Closed walks for free fermions on an infinite chain of linked triangles

Each site has one fermion mode, and the number of particles is free. H is the sum of h over all shifts of the site numbers by multiples of 3. Enclose the ground-state energy per cell, e₀, for
  (a) h = (−c₁†c₂ − c₁†c₃ − c₂†c₃ − c₃†c₄ + h.c.) − c₁†c₁ − c₂†c₂ + c₃†c₃
  (b) h = (−c₁†c₂ − 2c₁†c₃ − c₂†c₃ − 3c₃†c₄ + h.c.)
  (c) h = (−c₁†c₂ − c₁†c₃ − 2c₂†c₃ − c₃†c₄ + h.c.) + c₁†c₁ + c₂†c₂ + c₃†c₃

Bounds, including intermediate ones, are rounded outwards (lower ones down, upper ones up). Percentages come from the rounded numbers as printed.

(a) Let T be the one-particle matrix, with traces per cell. Filling its negative levels gives e₀ = (tr T − S)/2, with S = tr |T|. S is bounded through the traces of powers of T, which are sums over closed walks. Here tr T = −1. Applied to each site's unit vector, T, T² and T³ give the nonzero amplitudes (with × marking repeats)
  site 1: {−1 ×4}, {1 ×4, 3, 4}, {−8 ×2, −7, −6, −2 ×3, −1 ×3}
  site 2: {−1 ×3}, {1 ×3, 3 ×2}, {−8, −7, −6, −2 ×2, −1 ×4}
  site 3: {−1 ×3, 1}, {1 ×5, 4}, {−7, −6 ×2, −2, −1 ×3, 2}
Their squared norms add up to tr T² = 4 + 3 + 4 = 11, tr T⁴ = 29 + 21 + 21 = 71 and tr T⁶ = 228 + 161 + 132 = 521. By Hölder's inequality, √((tr T²)³/tr T⁴) ≤ S ≤ √(n tr T²) for n sites. That is √(11³/71) ≤ S ≤ √(3·11), or 4.3297 ≤ S ≤ 5.7446.

By the rows' sums of absolute values, every level has a size x between 0 and 4. Sum over the levels a polynomial that is nonnegative there, and whose only odd power is x:
  (2x − 3)²(4 − x)(x + 7) = −4x⁴ + 139x² − 363x + 252, so S ≤ (−4·71 + 139·11 + 252·3)/363 = 667/121 ≤ 5.5124
  (x² − 4x + 3)²(x² + 8x + 19) = x⁶ − 23x⁴ + 235x² − 384x + 171, so S ≤ (521 − 23·71 + 235·11 + 171·3)/384 = 331/64 ≤ 5.1719
  x(2x − 5)²(4 − x)(36x² + 324x + 845) = −144x⁶ + 4504x⁴ − 56325x² + 84500x, so S ≥ (144·521 − 4504·71 + 56325·11)/84500 ≥ 4.4356
Finally, e₀ = (−1 − S)/2.

Hence −3.0860 ≤ e₀ ≤ −2.7178, a gap of 17% of the upper bound's depth below the spectrum's mean (at −1/2). A grid of wavevectors gives −2.890 (uncertified).

(b) Here tr T = 0. Applied to each site's unit vector, T, T² and T³ give the nonzero amplitudes
  site 1 (and 3, in another order): {−3, −2, −1}, {1, 2, 3, 6 ×2, 14}, {−57, −48, −18, −15, −12, −6 ×2, −4, −3 ×2}
  site 2: {−1 ×2}, {2 ×3, 3 ×2}, {−15 ×2, −6 ×4, −4, −3 ×2}
So tr T² = 2·14 + 2 = 30, tr T⁴ = 2·282 + 30 = 594 and tr T⁶ = 2·6352 + 628 = 13332. By Hölder's inequality, √(30³/594) ≤ S ≤ √(3·30), or 6.7419 ≤ S ≤ 9.4869.

Now x ≤ 6:
  (2x − 5)²(6 − x)(x + 11) = −4x⁴ + 339x² − 1445x + 1650, so S ≤ (−4·594 + 339·30 + 1650·3)/1445 ≤ 8.8194
  (x² − 6x + 6)²(x² + 12x + 42) = x⁶ − 54x⁴ + 1188x² − 2592x + 1512, so S ≤ (13332 − 54·594 + 1188·30 + 1512·3)/2592 = 893/108 ≤ 8.2686
  x(x − 4)²(6 − x)(7x² + 98x + 400) = −7x⁶ + 524x⁴ − 16192x² + 38400x, so S ≥ (7·13332 − 524·594 + 16192·30)/38400 ≥ 6.9746
Finally, e₀ = −S/2.

Hence −4.1343 ≤ e₀ ≤ −3.4873, a gap of 19% of the upper bound's depth below the spectrum's mean (at 0). A grid of wavevectors gives −3.824.

(c) Here tr T = 3. Applied to each site's unit vector, T, T² and T³ give the nonzero amplitudes
  site 1: {−1 ×3, 1}, {−2, 1 ×2, 2, 4}, {−11, −5, −4, −1 ×3, 1 ×2, 5, 6}
  site 2: {−2, −1, 1}, {−3, 1, 2, 6}, {−17, −4, −2 ×3, −1, 1, 5, 12}
  site 3: {−2, −1 ×2, 1}, {−3, −2, 1 ×3, 7}, {−17, −11, −5, −2, −1 ×2, 1 ×3, 15}
So tr T² = 4 + 6 + 7 = 17, tr T⁴ = 26 + 50 + 65 = 141 and tr T⁶ = 228 + 488 + 669 = 1385. By Hölder's inequality, √(17³/141) ≤ S ≤ √(3·17), or 5.9028 ≤ S ≤ 7.1415.

Now x ≤ 5:
  (x − 2)²(5 − x)(x + 9) = −x⁴ + 57x² − 196x + 180, so S ≤ (−141 + 57·17 + 180·3)/196 = 342/49 ≤ 6.9796
  (x² − 5x + 6)²(x² + 10x + 31) = x⁶ − 32x⁴ + 583x² − 1500x + 1116, so S ≤ (1385 − 32·141 + 583·17 + 1116·3)/1500 = 2533/375 ≤ 6.7547
  x(x − 3)²(5 − x)(11x² + 121x + 384) = −11x⁶ + 518x⁴ − 9531x² + 17280x, so S ≥ (11·1385 − 518·141 + 9531·17)/17280 = 3257/540 ≥ 6.0314
Finally, e₀ = (3 − S)/2.

Hence −1.8774 ≤ e₀ ≤ −1.5157, a gap of 12% of the upper bound's depth below the spectrum's mean (at 3/2). A grid of wavevectors gives −1.851.